At which order in the interaction does each density-matrix bound fail? Chlorine azide (ClNNN), (8e, 8o)

The model geometry is planar Cs, with these bond lengths in Å: N1–Cl 1.71; N1–N2 1.23; N2–N3 1.13. Angles: N1–N2–N3 180°, Cl–N1–N2 116°. H is the Coulomb Hamiltonian of 8 electrons in the 8 active orbitals of a ¹A′ CASSCF/cc-pVDZ solution, with 15 inner orbitals (12 a′, 3 a″) kept full. The orbitals listed are the canonical Hartree–Fock orbitals of this H. This finite model is defined by its integrals in double precision, and its lower bounds say nothing about the continuum.

Orbitals (Cs labels; main atomic weights):
1 (a′): σ(N–N); N2 2s 46%, N3 2p 37%
2 (a′): σ(N–N); N2 2p 47%, N1 2p 32%
3 (a′): in-plane π(N2–N3); N2 2p 52%, N3 2p 43%
4 (a″): π(N2–N3); N3 2p 62%, N2 2p 32%
5 (a′): in-plane π*(N2–N3); N3 2p 55%, N2 2p 38%
6 (a″): π*(N–N); N2 2p 44%, N3 2p 35%
7 (a′): σ*(N–N); N2 2s 41%, N1 2p 29%
8 (a′): σ*(N–N); N2 2p 37%, N3 2p 22%, N3 2s 14%

The determinant Φ with occupations |22220000⟩ lies at −622.7180 hartree. E is H's lowest singlet eigenvalue, in millihartree (mEh) from there, and −E will be called the correlation energy. Now let F be Φ's Fock operator and H(λ) = F + λ(H − F), with integrals again in double precision. E(λ) is its lowest singlet eigenvalue minus ⟨Φ|H(λ)|Φ⟩. How do the lower bounds on E(λ)/λ² depend on λ?

Energy bounds are rounded outwards (lower ones down, upper ones up). The gaps and percentages that follow come from the printed numbers.

⟨H⟩ is linear in the one- and two-electron density matrices (the moments), so its minimum under conditions that every state obeys is a lower bound, here certified in interval arithmetic. The minimizing moments are called the optimum. With annihilators a, occupations n = a†a and their total N, ⟨B†B⟩ ≥ 0 for any linear combination B of monomials aa (D), a†a† (Q) or a†a (G). For aaa (T1) or a†aa (T2), the three-electron terms cancel in ⟨B†B + BB†⟩ ≥ 0. The moments are spin-invariant, and obey the sum rules ⟨X(N − 8)⟩ = ⟨XS_z⟩ = 0 for X = 1 or a†a.

The orbital energies are −1247, −990, −642, −602, 239, 286, 656, 1236 mEh. As λ → 0, E/λ² tends to the MP2 energy. In it, moving electrons i,j → a,b gives −c(x² + y² − xy)/Δ, with the repulsion integrals x = (i,a|j,b) and y = (i,b|j,a), the rise Δ in orbital energies, and c = 1, 2 or 4 orderings of the indices. The largest terms are:
3,4 → 5,6: (3,5|4,6) = 139 and (3,6|4,5) = 16, so −4×(139² + 16² − 139×16)/1769 = −39.2
3,3 → 5,5: (3,5|3,5) = 182, so −182²/1762 = −18.8
4,4 → 6,6: (4,6|4,6) = 167, so −167²/1776 = −15.7
2,3 → 5,8: (2,5|3,8) = −11 and (2,8|3,5) = −101, so −4×(11² + 101² − 11×101)/3107 = −11.9
1,3 → 5,7: (1,5|3,7) = −34 and (1,7|3,5) = −98, so −4×(34² + 98² − 34×98)/2784 = −10.7
2,4 → 6,8: (2,6|4,8) = −10 and (2,8|4,6) = −88, so −4×(10² + 88² − 10×88)/3114 = −8.9
1,4 → 6,7: (1,6|4,7) = −27 and (1,7|4,6) = −86, so −4×(27² + 86² − 27×86)/2791 = −8.3
From unrounded integrals, all terms add up to −150.10 (uncertified).

Bounds on E/λ², from above by the numerically exact full-CI state Ψ, with each gap as a share of that correlation energy. Pauli caps each spin orbital at one electron, and – was not solved.
λ | weight of Φ | upper | D+Pauli | DQ | DG | DQG | DQG+T1 | DQG+T1+T2
1/32 | 0.99994 | −149.964 | −43842 (29135%) | −758 (405%) | −162.70 (8.5%) | −157.38 (4.9%) | −151.745 (1.2%) | –
1/16 | 0.99974 | −149.841 | −23072 (15298%) | −761 (408%) | −162.71 (8.6%) | −157.35 (5.0%) | −151.646 (1.2%) | –
1/8 | 0.9990 | −149.6380 | −12655 (8357%) | −768 (413%) | −162.79 (8.8%) | −157.37 (5.2%) | −151.516 (1.3%) | −149.6419 (0.0026%)
1/4 | 0.9959 | −149.4104 | −7392 (4847%) | −790 (429%) | −163.27 (9.3%) | −157.72 (5.6%) | −151.53 (1.4%) | −149.4350 (0.016%)
1/2 | 0.9835 | −149.7949 | −4663 (3013%) | −843 (463%) | −165.51 (10%) | −159.70 (6.6%) | −152.75 (2.0%) | −149.9475 (0.10%)
1 | 0.924 | −155.392 | −3177 (1945%) | −965 (521%) | −176.6 (14%) | −170.22 (9.5%) | −161.26 (3.8%) | −156.314 (0.59%)
2 | 0.246 | −229.82 | −2208 (861%) | −1592 (593%) | −256.6 (12%) | −251.1 (9.3%) | −239.79 (4.3%) | −232.60 (1.2%)
−1/2 | 0.9828 | −153.7048 | −6610 (4200%) | −742 (383%) | −166.23 (8.1%) | −161.62 (5.1%) | −156.68 (1.9%) | −153.8335 (0.084%)
−1 | 0.928 | −158.737 | −4040 (2445%) | −776 (389%) | −175.15 (10%) | −170.88 (7.6%) | −166.36 (4.8%) | −159.598 (0.54%)
seconds at λ = 1 | – | – | 0.1 | 0.1 | 0.2 | 0.2 | 0.6 | 4.3

If a gap in E goes as λᵖ, then doubling λ multiplies the gap in E/λ² by 2ᵖ⁻².
conditions | λ | p
D+Pauli | 1/32 to 1/16 | 2 + log₂(22922.159/43692.036) = 1.1
DQ | 1/32 to 1/16 | 2 + log₂(611.159/608.036) = 2.0
DG | 1/32 to 1/16 | 2 + log₂(12.869/12.736) = 2.0
DQG | 1/32 to 1/16 | 2 + log₂(7.509/7.416) = 2.0
DQG+T1 | 1/32 to 1/16 | 2 + log₂(1.805/1.781) = 2.0
DQG+T1+T2 | 1/8 to 1/4 | 2 + log₂(0.0246/0.0039) = 4.7
To judge by these couplings: D+Pauli fails already at first order; DQ, DG, DQG and DQG+T1 get the second-order (MP2) term wrong; DQG+T1+T2 has an error that falls much faster than λ².

An eigenvalue is the least value of a condition's mean square over B with coefficients of norm 1. These are uncertified, like the moments below (– if above −10⁻⁵).
λ | 1/8 | 1/4 | 1/2 | 1 | 2 | −1/2 | −1
G at the DQ optimum | −0.041 | −0.16 | −0.52 | −1.5 | −3.0 | −0.40 | −1.1
T1 at the DQG optimum | −0.00006 | −0.00025 | −0.0012 | −0.0063 | −0.039 | −0.00070 | −0.0025
T2 at the DQG optimum | −0.00009 | −0.00036 | −0.0017 | −0.0083 | −0.057 | −0.0011 | −0.0055

At λ = 1/4, the DQ optimum violates G, for example on orbitals 3 [in-plane π(N2–N3)], 4 [π(N2–N3)], 5 [in-plane π*(N2–N3)] and 6 [π*(N–N)]. Take B₁ = a†₆↑a₄↑, B₂ = a†₄↓a₆↓ and B₃ = a†₃↑a₅↑.
rounded mean of | Ψ | DQ
B₁†B₁ = n₄↑(1−n₆↑) = n₄↑ − n₄↑n₆↑ | 0.998 | 0.995
B₂†B₂ = (1−n₄↓)n₆↓ = n₆↓ − n₄↓n₆↓ | 0.001 | 0.005
B₃†B₃ = (1−n₃↑)n₅↑ = n₅↑ − n₃↑n₅↑ | 0.002 | 0.005
B₁†B₂ = a†₄↑a₆↑a†₄↓a₆↓ = a†₄↑a†₄↓a₆↓a₆↑ | −0.024 | −0.078
B₁†B₃ = a†₄↑a₆↑a†₃↑a₅↑ = a†₃↑a†₄↑a₆↑a₅↑ | −0.017 | −0.084
B₂†B₃ = a†₆↓a₄↓a†₃↑a₅↑ = −a†₃↑a†₆↓a₅↑a₄↓ | 0.001 | 0.000
For B = B₁ + 5B₂ + 5B₃, the last column gives ⟨B†B⟩ = 0.995 + 25×0.005 + 25×0.005 − 10×0.078 − 10×0.084 + 50×0.000 = −0.375, against 0.713 in Ψ.

At λ = 1/4, the DQG optimum violates T1, for example on orbitals 1 [σ(N–N)], 4 [π(N2–N3)] and 6 [π*(N–N)]. For B = a₆↑a₄↑a₁↑ (braces are anticommutators), {B†, B} = n₁↑n₄↑n₆↑ + (1−n₁↑)(1−n₄↑)(1−n₆↑) = 1 − n₁↑ − n₄↑ − n₆↑ + n₁↑n₄↑ + n₁↑n₆↑ + n₄↑n₆↑ has the mean 0.00002 in Ψ, but −0.00006 in that optimum.

At λ = 1/4, the DQG optimum violates T2, for example on orbitals 3 [in-plane π(N2–N3)], 4 [π(N2–N3)], 5 [in-plane π*(N2–N3)] and 6 [π*(N–N)]. Take B₁ = a†₆↓a₅↑a₄↑ and B₂ = a†₆↓a₆↑a₃↑.
rounded mean of | Ψ | DQG
{B₁†, B₁} = n₄↑n₅↑(1−n₆↓) + (1−n₄↑)(1−n₅↑)n₆↓ = n₆↓ + n₄↑n₅↑ − n₄↑n₆↓ − n₅↑n₆↓ | 0.00159 | 0.00145
{B₂†, B₂} = n₃↑n₆↑(1−n₆↓) + (1−n₃↑)(1−n₆↑)n₆↓ | 0.00100 | 0.00094
{B₁†, B₂} = [(1−n₆↓) + n₆↓]a†₄↑a†₅↑a₆↑a₃↑ = a†₄↑a†₅↑a₆↑a₃↑ | −0.00122 | −0.00122
In the last column the cross term's size exceeds the Cauchy–Schwarz limit √(0.00145×0.00094) = 0.00117. For B = 3B₁ + 4B₂, ⟨B†B + BB†⟩ = 9×0.00145 + 16×0.00094 − 24×0.00122 = −0.00119, against 0.00103 in Ψ.

At λ = 2, the DQ optimum violates G, for example on orbitals 3 [in-plane π(N2–N3)], 4 [π(N2–N3)], 5 [in-plane π*(N2–N3)] and 6 [π*(N–N)]. Take B₁ = a†₃↑a₅↓ and B₂ = a†₄↑a₆↓.
rounded mean of | Ψ | DQ
B₁†B₁ = (1−n₃↑)n₅↓ = n₅↓ − n₃↑n₅↓ | 0.345 | −0.227
B₂†B₂ = (1−n₄↑)n₆↓ = n₆↓ − n₄↑n₆↓ | 0.291 | −0.253
B₁†B₂ = a†₅↓a₃↑a†₄↑a₆↓ = −a†₄↑a†₅↓a₆↓a₃↑ | 0.216 | 1.097
The last column's −0.253 for B₂ is already impossible, and the cross term makes it worse. For B = B₁ − B₂, ⟨B†B⟩ = −0.227 − 0.253 − 2×1.097 = −2.674, against 0.204 in Ψ.

At λ = −1, the DG optimum violates Q, for example on orbitals 4 [π(N2–N3)] and 6 [π*(N–N)]. Take B₁ = a†₆↑a†₆↓ and B₂ = a†₄↑a†₄↓.
rounded mean of | Ψ | DG
B₁†B₁ = (1−n₆↑)(1−n₆↓) = 1 − n₆↑ − n₆↓ + n₆↑n₆↓ | 0.9536 | 0.9495
B₂†B₂ = (1−n₄↑)(1−n₄↓) = 1 − n₄↑ − n₄↓ + n₄↑n₄↓ | 0.0094 | 0.0110
B₁†B₂ = a₆↓a₆↑a†₄↑a†₄↓ = a†₄↑a†₄↓a₆↓a₆↑ | 0.0925 | 0.1070
In the last column the cross term's size exceeds the Cauchy–Schwarz limit √(0.9495×0.0110) = 0.1022. For B = B₁ − 8B₂, ⟨B†B⟩ = 0.9495 + 64×0.0110 − 16×0.1070 = −0.0585, against 0.0752 in Ψ.

The DQ gap is 38 times the DG gap with repulsion (λ = 1), and 38 times it with attraction (λ = −1).